13 repelling beads joined by 13 springs

Classical beads a to m move in three dimensions. Each of the springs ab, bc, bl, bm, cd, ck, de, ef, fg, fk, gh, gi, gj has the energy r²/2, and each of the 78 pairs of beads adds 1/r², r being their distance. Springs can cross. Enclose the lowest energy E₀.

Bounds are rounded outwards (lower ones down, upper ones up), the best c down, and energies in other dimensions up. Unless stated otherwise, gaps come from the printed bounds.

For any w > 0, 1/r² ≥ m(w) − wr²/2 with m = √(2w), and equality at w = 2/r⁴. Giving each pair a weight w leaves Σ m(w) plus a quadratic form in the positions, with the matrix Ω = L − L(w), where L is the springs' graph Laplacian and L(w) that of the weights. So Ω ⪰ 0 proves E₀ ≥ Σ m(w).

Equal weights. The degrees are 1, 4, 3, 2, 2, 3, 4, 1, 1, 1, 2, 1, 1, and det(λ − L) = λ(λ − 1)⁴(λ⁴ − 11λ³ + 38λ² − 42λ + 5)(λ⁴ − 11λ³ + 38λ² − 44λ + 13). Its lowest nonzero root, 0.1349, must cover the eigenvalue 13w of L(w), so w = 0.01037 (rounded down) and E₀ ≥ 11.23.

Paths. There are 13, 21, 16, 13, 6, 9 pairs at graph distances D = 1, 2, 3, 4, 5, 6. Try w = c/D⁴. By Cauchy–Schwarz a pair's r² is at most D times the sum of r² along a shortest path, so it loads each spring there by c/D³, shared equally among such paths. The loads, divided by c, are
bc fg: 1 + 5/8 + 8/27 + 7/64 + 6/125 + 9/216 = 2.1203
ck fk: 1 + 3/8 + 5/27 + 7/64 + 6/125 + 9/216 = 1.7592
cd ef: 1 + 3/8 + 4/27 + 3/64 = 1.57
ab bl bm gh gi gj: 1 + 3/8 + 2/27 + 2/64 + 1/125 + 3/216 = 1.5022
de: 1 + 2/8 + 2/27 + 6/64 = 1.4178
Loads up to 1 keep Ω ⪰ 0, so c ≈ 0.4716. The unrounded c gives m ≈ 0.9712, 0.2428, 0.1079, 0.0607, 0.0388, 0.0270 and E₀ ≥ 20.71. Testing Ω directly allows c = 0.5903, for 23.17.

Free weights. E is convex in the Gram matrix of the beads, so its minimum in 12 dimensions is easy to find, and its unrounded distances give the best w, here rounded down.
pairs | D | r | w | m | r in 3D
ab bl bm gh gi gj | 1 | 1.355 | 0.594 | 1.0900 | 1.35
bc fg | 1 | 1.558 | 0.339 | 0.8234 | 1.56
cd ef | 1 | 1.377 | 0.555 | 1.0536 | 1.38
ck fk | 1 | 1.432 | 0.475 | 0.9747 | 1.43
de | 1 | 1.313 | 0.671 | 1.1584 | 1.31
ac cl cm fh fi fj | 2 | 2.490 | 0.052 | 0.3225 | 2.49–2.50
al am hi hj ij lm | 2 | 2.085 | 0.105 | 0.4583 | 2.07–2.09
bd eg | 2 | 2.695 | 0.0379 | 0.2753 | 2.70
bk gk | 2 | 2.836 | 0.0308 | 0.2482 | 2.85
ce df | 2 | 2.317 | 0.0693 | 0.3723 | 2.32
cf | 2 | 2.643 | 0.0409 | 0.2860 | 2.65
dk ek | 2 | 1.876 | 0.161 | 0.5675 | 1.87
ad dl dm eh ei ej | 3 | 3.492 | 0.0134 | 0.1637 | 3.32–3.84
ak hk ik jk kl km | 3 | 3.639 | 0.0114 | 0.1510 | 3.38–3.78
be dg | 3 | 3.834 | 0.00925 | 0.1360 | 3.84
bf cg | 3 | 4.171 | 0.0066 | 0.1149 | 4.18
ae dh di dj el em | 4 | 4.606 | 0.00444 | 0.0942 | 4.52–4.80
af ch ci cj fl fm | 4 | 4.935 | 0.00337 | 0.0821 | 4.81–5.02
bg | 4 | 5.663 | 0.00194 | 0.0623 | 5.68
ag bh bi bj gl gm | 5 | 6.382 | 0.0012 | 0.0490 | 6.16–6.53
ah ai aj hl hm il im jl jm | 6 | 7.077 | 0.000797 | 0.0399 | 6.35–7.47
Ω has the diagonal 0.108, 1.789, 1.348, 0.443, 0.443, 1.348, 1.789, 0.108, 0.108, 0.108, 0.598, 0.108, 0.108, and exact elimination finds only the positive pivots 0.108, 0.260, 0.490, 0.236, 0.104, 0.161, 0.226, 0.003, 0.003, 0.003, 0.001, 0.001. So E₀ ≥ 25.462. Weights of 14 digits (0.03 s) give 25.485, and with the best of 150 descents in 3D,
25.485 ≤ E₀ ≤ 25.504.

Relative to the upper bound, the gap is 56% with equal weights, 19% with paths, 9.2% with the best c and 0.074% with free weights. The relaxed optimum spans 6 dimensions (numerically), with Σx² = 91.2, 4.88, 2.17, 2.17, 2.17, 2.17 along its principal axes. The trial has Σx² = 92.2, 8.86, 4.37. Of the gap, from unrounded values, 0.3% is the quadratic form Ω, and the tangents lose 99.7%, led by the rows of ad (50.9%), ak (29.1%) and ah (8.0%). The best energies found in 1D (51.812) and in 2D (25.892) obey the same bound.